Bounds on the spread of a 5a₁ hole in PbH₂

PbH₂ lies in the yz plane, with z pointing from Pb along the bisector of its two equal bonds. It has Pb–H = 1.87 Å and ∠HPbH = 90°. Ĥ is the Coulomb Hamiltonian of 6 electrons (18 more are frozen) in 9 orbitals: 5a₁² 3b₂² 6a₁² of Hartree–Fock (RHF) in def2-TZVP (whose core potential replaces a further 60 electrons, not counted in the labels), and the span of their 6 most occupied MP2 natural virtuals. Its rounded integrals define a finite-basis problem, not the continuum one. Energies are in eV, with totals counted from E(RHF) = −192.952 Eh. The Fock levels are 5a₁ −17.41, 3b₂ −10.44, 6a₁ −8.89, 3b₁ 3.35, 4b₂ 7.07, 7a₁ 9.20, 8a₁ 12.88, 9a₁ 14.94 and 5b₂ 15.71. Percentages are uncertified weights of vectors in excitations i → a of the RHF determinant (only the largest are listed).

ψ is the lowest of 782 ¹A₁ states (in C₂v). An electron is suddenly removed from 5a₁. Bound the probability F(t) that the ion is left less than t above ψ, from k Lanczos steps on the normalized hole state. Their diagonal and off-diagonal elements a_k and b_k are fixed by its first 2k energy moments (ψ comes from an untimed, verified diagonalization). Bounds are rounded outwards. Widths are taken from the printed bounds; other table entries, intermediate steps and diagnostics use unrounded values.

The 5a₁ spin orbital has occupation 0.9880, and its hole spreads over 595 ²A₁ states with mean a₁ = 17.686, against Koopmans' 17.41. The variance, b₁² = 4.275², is 24% 5a₁ 3b₂ → 5b₂, 21% 5a₁ 6a₁ → 9a₁ and 20% 3b₂ 6a₁ → 4b₂. By Cantelli, F(10) ≤ 4.275²/(4.275² + 7.686²) ≈ 0.237 and F(34) ≥ 16.314²/(4.275² + 16.314²) ≈ 0.935.

With a₂ = 30.206 and b₂ = 10.226, the orthonormal polynomials at t = 22 are p₁ = 4.314/4.275 = 1.0091 and p₂ = (−8.206×1.0091 − 4.275)/10.226 = −1.2278. So a line at 22 can hold at most 1/(1 + 1.0091² + 1.2278²) ≈ 0.284. It does so when the Lanczos matrix is extended to 3×3 with the diagonal element 22 − 10.226×1.0091/(−1.2278) ≈ 30.4, which gives the rounded weights 0.6993 at 15.4, 0.2836 at 22 and 0.0171 at 40.9. By the Chebyshev–Markov–Stieltjes inequalities, its weight below t, without and with that line, encloses the true one: F(22) is in [0.699, 0.983]. No gap is needed.

The chain goes on with (a, b) = (35.6, 13.5), (49.3, 15.5), …, and 32 steps take 10 ms. The table bounds F(t), and its last row the most that any cell of a fine partition of the energy axis can hold:
t | k = 1 | k = 2 | k = 4 | k = 8 | k = 16 | k = 32
10 | [0, 0.237] | [0, 0.072] | [0, 0.009] | [0, 0.005] | [0.001, 0.002] | [0.001, 0.002]
14 | [0, 0.574] | [0, 0.379] | [0, 0.212] | [0, 0.118] | [0.001, 0.003] | [0.001, 0.002]
16 | [0, 0.866] | [0, 0.854] | [0.031, 0.797] | [0.134, 0.749] | [0.600, 0.676] | [0.647, 0.648]
18 | [0.005, 1] | [0.171, 0.965] | [0.438, 0.884] | [0.587, 0.795] | [0.656, 0.725] | [0.701, 0.702]
20 | [0.226, 1] | [0.523, 0.976] | [0.609, 0.949] | [0.665, 0.888] | [0.688, 0.824] | [0.701, 0.702]
22 | [0.504, 1] | [0.699, 0.983] | [0.715, 0.979] | [0.736, 0.974] | [0.809, 0.956] | [0.896, 0.900]
26 | [0.790, 1] | [0.835, 0.996] | [0.890, 0.987] | [0.938, 0.979] | [0.953, 0.976] | [0.966, 0.970]
34 | [0.935, 1] | [0.939, 1] | [0.963, 0.998] | [0.970, 0.993] | [0.974, 0.986] | [0.975, 0.981]
any one line | ≤ 1 | ≤ 0.95 | ≤ 0.78 | ≤ 0.72 | ≤ 0.67 | ≤ 0.65

Diagonalization (uncertified) finds the main lines 0.65 at 15.36 (61% 5a₁ hole), 0.054 at 17.25 (30% 6a₁² → 7a₁), 0.20 at 20.67 (60% 3b₂ 6a₁ → 4b₂) and 0.051 at 23.45 (61% 6a₁² → 8a₁). By k = 32, at least 35% of the 5a₁ hole is provably outside its strongest line.

For each hole, the same bounds on F at a window's two ends bound the weight in it:
hole | occupation | a₁ | b₁ | k | heaviest Ritz line | window | weight in it
5a₁ | 0.988 | 17.69 | 4.28 | 32 | 0.646 at 15.36 | 13 to 17 | [0.645, 0.647]
3b₂ | 0.977 | 11.03 | 4.72 | 32 | 0.918 at 9.72 | 8 to 12 | [0.917, 0.918]
6a₁ | 0.972 | 9.49 | 3.96 | 32 | 0.954 at 8.68 | 7 to 11 | [0.954, 0.955]